Ground-state bootstrap of three coupled Kerr oscillators

Bosonic modes a, b and c have, with no cut-off on the number of quanta,
  H = a†²a² − a†a + b†²b² − b†b + c†²c² − c†c + 0.5(a†b†a + a†ab) + 0.5(b†c†b + b†bc) + 0.5(a†c†a + a†ac).
Bound its lowest eigenvalue E₀ on both sides.

Bounds, including derived ones, are rounded outwards (lower ones down, upper ones up). Widths, growth factors and percentages come from the printed numbers.

H conserves a†a. Means are taken in a ground state, averaged over all phase rotations that fix H and complex conjugation, so they are real. The equations of motion are
  [a, H] = 2a†a² + 0.5b†a + 0.5ab + 0.5c†a + 0.5ac − a
  [b, H] = 2b†b² + 0.5a†a + 0.5c†b + 0.5bc − b
  [c, H] = 2c†c² + 0.5a†a + 0.5b†b − c
Stationarity, ⟨[O, H]⟩ = 0, gives
  O = b: 2⟨b†b²⟩ + 0.5⟨a†a⟩ + 0.5⟨bc⟩ + 0.5⟨c†b⟩ − ⟨b⟩ = 0
  O = c: 2⟨c†c²⟩ + 0.5⟨a†a⟩ + 0.5⟨b†b⟩ − ⟨c⟩ = 0
  O = b²: 4⟨b†b³⟩ + ⟨a†ab⟩ + ⟨b²c⟩ + ⟨c†b²⟩ = 0
  O = c²: 4⟨c†c³⟩ + ⟨a†ac⟩ + ⟨b†bc⟩ = 0
  O = a†ab: 2⟨a†b†ab²⟩ + 0.5⟨a†²a²⟩ + 0.5⟨a†abc⟩ + 0.5⟨a†c†ab⟩ − ⟨a†ab⟩ + 0.5⟨a†a⟩ = 0
No operator lowers the ground energy, so ⟨O†[H, O]⟩ ≥ 0:
  O = a: −2⟨a†²a²⟩ − ⟨a†ab⟩ − ⟨a†ac⟩ + ⟨a†a⟩ ≥ 0
  O = a†: 2⟨a†²a²⟩ + ⟨a†ab⟩ + ⟨a†ac⟩ + 3⟨a†a⟩ + ⟨b⟩ + ⟨c⟩ − 1 ≥ 0
  O = b: −2⟨b†²b²⟩ − 0.5⟨a†ab⟩ − ⟨b†bc⟩ + ⟨b†b⟩ ≥ 0
  O = b†: 2⟨b†²b²⟩ + 0.5⟨a†ab⟩ + ⟨b†bc⟩ + 3⟨b†b⟩ + ⟨c⟩ − 1 ≥ 0
  O = a†b: 2⟨a†²b†a²b⟩ − 2⟨a†b†²ab²⟩ − 0.5⟨a†²a²b⟩ + ⟨a†b†ab²⟩ + 4⟨a†b†ab⟩ − 2⟨b†²b²⟩ − ⟨a†ab⟩ + ⟨b†b²⟩ ≥ 0

With squares only, the optimum has ⟨(a†a − 2)(a†a − 3)⟩ = −0.12, which no whole number of quanta allows. Imposing the sign of such products, near the mean numbers that diagonalization gives for the Kerr modes and their total, closes 18% of its distance from the best upper bound found below.

By themselves, squares O†O with O above degree 2 add nothing, since their leading terms can't cancel. They count in the rows that impose both ⟨O†O⟩ ≥ 0 and ⟨O†[H, O]⟩ ≥ 0, which do not use the products. The table has the least and greatest ⟨H⟩ that the constraints allow, for all O up to a degree, from exactly checked semidefinite duals. The width between them is relative to 3.26, the best upper bound's gain over the best coherent state, whose energy is about −3.421.

constraints | free moments | lower | upper | width | seconds
squares only | 47 | −6.7714 | none | — | 0.1
squares and such products | 47 | −6.7551 | none | — | 0.2
both, degree 2 | 80 | −6.7714 | −0.56 | 1.9 | 0.4
both, degree 3 | 226 | −6.726 | −5.14 | 0.49 | 11

A trial state with 18 oscillator states a mode gives E₀ ≤ −6.682. With constraints left out at degree 3, each bound's distance from the opposite end of the best interval, [−6.726, −6.682], grows by the factor in brackets:

restriction | lower | upper
O above degree 2 only annihilates | −6.769 (×2.0) | −0.66 (×3.8)
O above degree 2 has at most one creation operator | −6.736 (×1.2) | −0.81 (×3.7)
no O above degree 2 mixes modes | −6.728 (×1.0) | −2.26 (×2.8)
⟨O†[H, O]⟩ ≥ 0 only to degree 2, stationarity kept | −6.730 (×1.1) | −0.82 (×3.7)
⟨O†O⟩ only to degree 2 | −6.771 (×2.0) | −3.22 (×2.2)

With ⟨H⟩ at most the trial state's energy, the constraints bound other means, beside uncertified values.

mean of | certified at degree 3 | an optimum with squares only
a†a | [1.99, 2.44] | 2.20
b†b | [1.859, 1.940] | 1.90
c†c | [1.592, 1.670] | 1.64
a†²a² | [1.9, 3.5] | 2.69
a†b†ab | [3.7, 4.8] | 4.19

The best coherent state, rounded to a = 1.3, b = −1.2 and c = −1.1, gives E₀ ≤ −3.417. On the Fock states |2, 1, 1⟩, |2, 1, 2⟩, |2, 2, 1⟩, |2, 2, 2⟩, |2, 3, 2⟩,
  H = [−2, 1.5√2, √2, 0, 0; 1.5√2, −1, 0, √2, 0; √2, 0, −1, 2√2, 0; 0, √2, 2√2, 0, √3; 0, 0, 0, √3, 3],
and the vector (1, −0.81, −0.92, 0.81, −0.17) gives E₀ ≤ −5.0. The ratio ⟨a†²a²⟩/⟨a†a⟩² is in [0.31, 0.89], so the number distribution is narrower than Poisson's.